Gap of a frustration-free condensate with 4 modes

N bosons with annihilators a, b, c, d have the Hamiltonian H/N, where H = 2B₁†B₁ + B₂†B₂ + 2B₃†B₃ + 2B₄†B₄ + B₅†B₅ and
B₁ = a² − b²
B₂ = ad − bc
B₃ = ad − bd
B₄ = c² − cd
B₅ = c² − d²
Bound the least nonzero level Δ as N → ∞.

All bounds are rounded outwards (lower ones down, upper ones up). The percentage width comes from the printed bounds.

H is a sum of positive terms hᵢⱼ, one for each pair of particles. On monomials in the creation operators it acts by differentiation, and is an integer matrix. It conserves n(c) + n(d). Two particles: H = [[4,−4], [−4,4]] on a²,b²; H = [[3,−1,−2], [−1,1,0], [−2,0,2]] on ad,bc,bd; H = [[6,−2,−2], [−4,2,0], [−2,0,2]] on c²,cd,d²; and H = 0 on any other pair. So a pair term has norm 8.

Upper bounds. A condensate φ on which every B vanishes has zero energy. Move one boson to an eigenvector of the weighted sum of ∇B∇Bᵀ/|φ|². That state is an eigenstate of H/N up to an error of order 1/√N, so each nonzero eigenvalue x is at least Δ. A search for condensates with low x gave these examples. By amplitudes a:b:c:d,
1:−1:0:0 has [[8,8,0,0], [8,8,0,0], [0,0,1,1], [0,0,1,9]]/2, x(x − 8)(x² − 5x + 2) = 0, so Δ ≤ (5 − √17)/2 ≤ 0.4385.
0:0:1:1 has [[3,−3,0,0], [−3,3,0,0], [0,0,6,−6], [0,0,−6,6]]/2, x²(x − 3)(x − 6) = 0, so Δ ≤ 3.
6:6:1:1 has [[291,−291,−6,6], [−291,291,6,−6], [−6,6,42,−42], [6,−6,−42,42]]/74, x²(1369x² − 12321x + 12186) = 0, so Δ ≤ 1.132.
1:1:1:1 has [[11,−11,−1,1], [−11,11,1,−1], [−1,1,7,−7], [1,−1,−7,7]]/4, x²(x² − 9x + 19) = 0, so Δ ≤ (9 − √5)/2 ≤ 3.382.
1:1:2:2 has [[20,−20,−2,2], [−20,20,2,−2], [−2,2,25,−25], [2,−2,−25,25]]/10, x²(25x² − 225x + 496) = 0, so Δ ≤ (45 − √41)/10 ≤ 3.860.

Lower bounds. H² sums products of pair terms that coincide (≥ 0), share one particle (T) or are disjoint (R ≥ 0). If T + tR ≥ κH for n particles and some fixed t, averaging over the n-subsets of N particles gives T + tR(n − 3)/(N − 3) ≥ κH(N − 2)/(n − 2). For large N the left side is at most H², so Δ ≥ κ/(n − 2). For n = 3, κ is the least generalized eigenvalue away from the zero mode. On the classes of connected states on which H acts, leaving out repeated spectra:
a³,ab²: H = [[12,−4], [−12,4]], T = [[96,−32], [−96,32]], κ = 8
a²c,a²d,abc,abd,b²c,b²d: H = [[4,0,0,0,−4,0], [0,10,−1,−2,0,−4], [0,−2,1,0,0,0], [0,−4,0,5,−2,−4], [−4,0,0,−1,6,0], [0,−4,0,−2,0,8]], T = [[0,0,0,4,−8,0], [0,66,−7,−12,4,−32], [0,−14,1,2,0,8], [8,−24,2,21,−14,−16], [−8,4,0,−7,18,0], [0,−32,4,−8,0,40]], 3κ⁵ − 34κ⁴ + 67κ³ + 260κ² − 568κ − 416 = 0, κ = −2.481
ac²,acd,ad²,bc²,bcd,bd²: H = [[6,−2,−2,0,0,0], [−4,5,0,−2,−2,0], [−2,0,8,0,−1,−4], [0,−1,0,8,−2,−2], [0,−2,−2,−4,5,0], [0,0,−4,−2,0,6]], T = [[0,−6,−12,4,6,8], [−12,13,4,−10,−6,4], [−12,2,50,12,−9,−36], [4,−5,12,26,−10,−12], [12,−6,−18,−20,17,4], [8,2,−36,−12,2,32]], 28κ⁵ − 361κ⁴ + 1203κ³ + 252κ² − 5358κ + 3600 = 0, κ = −1.954
c³,c²d,cd²,d³: H = [[18,−4,−2,0], [−12,10,−4,−6], [−6,−4,6,0], [0,−2,0,6]], T = [[240,−72,−16,24], [−216,104,−16,−48], [−48,−16,32,0], [24,−16,0,24]], κ³ − 23κ² + 142κ − 256 = 0, κ = 3.389
That proves nothing.
For n = 4, t = 1, κ is the least generalized eigenvalue away from the zero mode. On the classes of connected states on which H acts:
a⁴,a²b²,b⁴: H = [[24,−4,0], [−24,8,−24], [0,−4,24]], T + R = [[480,−96,96], [−576,192,−576], [96,−96,480]], (κ − 16)(κ − 24) = 0, κ = 16
a³b,ab³: H = [[12,−12], [−12,12]], T + R = [[192,−192], [−192,192]], κ = 16
the 8 states connected to a³c: κ = −0.5218
the 9 states connected to a²c²: κ = 0.5383
the 8 states connected to ac³: κ = 2.039
c⁴,c³d,c²d²,cd³,d⁴: H = [[36,−6,−2,0,0], [−24,24,−8,−6,0], [−12,−12,16,−6,−12], [0,−6,−4,12,0], [0,0,−2,0,12]], T + R = [[1176,−288,−40,48,24], [−1152,672,−192,−120,96], [−240,−288,320,−72,−240], [192,−120,−48,144,0], [24,24,−40,0,120]], 17κ⁴ − 1296κ³ + 33120κ² − 338176κ + 1188096 = 0, κ = 8.456
That proves nothing.

Lower bounds on Δ as n grows. Knabe's version uses only the n-particle gap ε and the pair term's norm, and the other columns are κ/(n − 2):
n | largest matrix | gap ε of H ≥ | Knabe (ε − 8)/(n − 2) | t = 0 | t = 1 | t = 100 | seconds
3 | 6 | 0.7978 | none | fails (≈ −2.5) | fails (≈ −2.5) | fails (≈ −2.5) | 0.02
4 | 9 | 1.254 | none | fails (≈ −0.87) | fails (≈ −0.26) | 0.102 | 0.04
5 | 12 | 1.699 | none | fails (≈ −0.060) | 0.0416 | 0.407 | 0.05
7 | 20 | 2.581 | none | 0.158 | 0.226 | 0.423 | 0.09
10 | 36 | 3.899 | none | 0.269 | 0.313 | 0.4301 | 0.1
15 | 72 | 6.094 | none | 0.336 | 0.364 | 0.4336 | 0.3
25 | 182 | 10.47 | 0.107 | 0.381 | 0.397 | 0.4358 | 2

So 0.4358 ≤ Δ ≤ 0.4385, a width of 0.62% of the upper bound. A worst state (uncertified) at n = 25, t = 100 has mean composition 48:48:4:<1%, against 50:50:0:0% for the best condensate above.